Stability against breakup of charges (+3, −4, +3, −2) of masses (3, 3, 2, 1)

Four point charges move in continuous three-dimensional space, with H = Σ pᵢ²/2mᵢ + Σᵢ<ⱼ qᵢqⱼ/rᵢⱼ and ħ = 1. Particles 1 to 4 have charges +3, −4, +3, −2 and masses 3, 3, 2, 1. E is the bottom of the spectrum, at zero total momentum. Labels such as 12 name groups of particles. Is there a bound state, and by how much?

All bounds are rounded outwards (lower ones down, upper ones up). Percentages come from the printed numbers and, except the first trial function's, are rounded down.

By the HVZ theorem the continuum starts at the lowest breakup into two fragments. A trial energy proves binding only against lower bounds on those. A fragment with no attraction counts as 0, and a pair with attraction −g/r and ν = 1/mᵢ + 1/mⱼ has −g²/(2ν). Triples are bounded below by a verified local energy (Barta) or by their pairs. Upper bounds come from Gaussians or from their own breakups. Rounded outwards:
12: g = 12, ν = 2/3, energy −108
14: g = 6, ν = 4/3, energy −13.5
23: g = 12, ν = 5/6, energy −86.4
34: g = 6, ν = 1.5, energy −12
123: [−122.051, −121.700], at least 12% below its pair 12
124: [−108.191, −108.000], not shown to be below its pair 12
134: [−13.530, −13.500], not shown to be below its pair 14
234: [−86.511, −86.400], not shown to be below its pair 23

The breakups are:
fragments | their charges | energy
123 + 4 | +2, −2 | [−122.051, −121.700]
12 + 34 | −1, +1 | −120
124 + 3 | −3, +3 | [−108.191, −108.000]
14 + 23 | +1, −1 | −99.9
234 + 1 | −3, +3 | [−86.511, −86.400]
134 + 2 | +4, −4 | [−13.530, −13.500]
13 + 24 | +6, −6 | 0
The lowest is 123 + 4. If the lowest breakup has oppositely charged fragments, their 1/r tail binds them. Here every breakup is of that type. So the system is bound whatever a trial function gives.

A first trial function is exp(−Σ aᵢⱼrᵢⱼ²), with a₁₂ = 91, a₁₄ = 0.61, a₂₃ = 2.9, a₃₄ = 3.3 and the rest zero. Its kinetic energy is (3/2)Σaν ≈ (3/2)(91 × 2/3 + 0.61 × 4/3 + 2.9 × 5/6 + 3.3 × 1.5) ≈ 103.3. Each ⟨1/r⟩ is √(8/(πΩ)), where Ω is the pair's resistance in a network of conductances aᵢⱼ: Ω₁₂ = 0.01094, Ω₁₃ = 0.3007, Ω₁₄ = 0.4700, Ω₂₃ = 0.2931, Ω₂₄ = 0.4652, Ω₃₄ = 0.2631. The potential energy is −12 × 15.26 + 9 × 2.910 − 6 × 2.328 − 12 × 2.948 + 8 × 2.340 − 6 × 3.111 ≈ −206.2. The total, about −102.9, is 16% short of −122.051.

Sums of such Gaussians, with every aᵢⱼ locally optimized as a random search adds terms, under a growing cap on their widths, give in ball arithmetic the upper bounds U. Margins are relative, and rounded down.
Gaussians | U | margin below −122.051 | below −121.700 (no proof) | seconds
1 | −103.2 | −15.5% | −15.3% | 0.03
3 | −120.6 | −1.19% | −0.904% | 0.1
8 | −126.3 | 3.48% | 3.77% | 0.3
20 | −128.098 | 4.95% | 5.25% | 0.9
60 | −128.597 | 5.36% | 5.66% | 2.4
200 | −128.651 | 5.40% | 5.71% | 9.8

U first passes −122.051 with eight Gaussians. The system is bound, by at least 6.60. A separate splitting of H into triples gives E ≥ −133.14, so the binding energy is at most 11.5.

In the last trial state (⟨1/r⟩ is rounded so as to raise the energy, and ⟨r⟩ is uncertified):
pairs | qᵢqⱼ | ⟨1/r⟩ | ⟨r⟩ | ⟨r⟩ of the pair alone
12 | −12 | 16.047 | 0.0983 | 0.0833
13 | +9 | 6.1979 | 0.219 | –
14 | −6 | 3.0313 | 0.467 | 0.333
23 | −12 | 8.8309 | 0.191 | 0.104
24 | +8 | 2.9288 | 0.468 | –
34 | −6 | 3.2970 | 0.451 | 0.375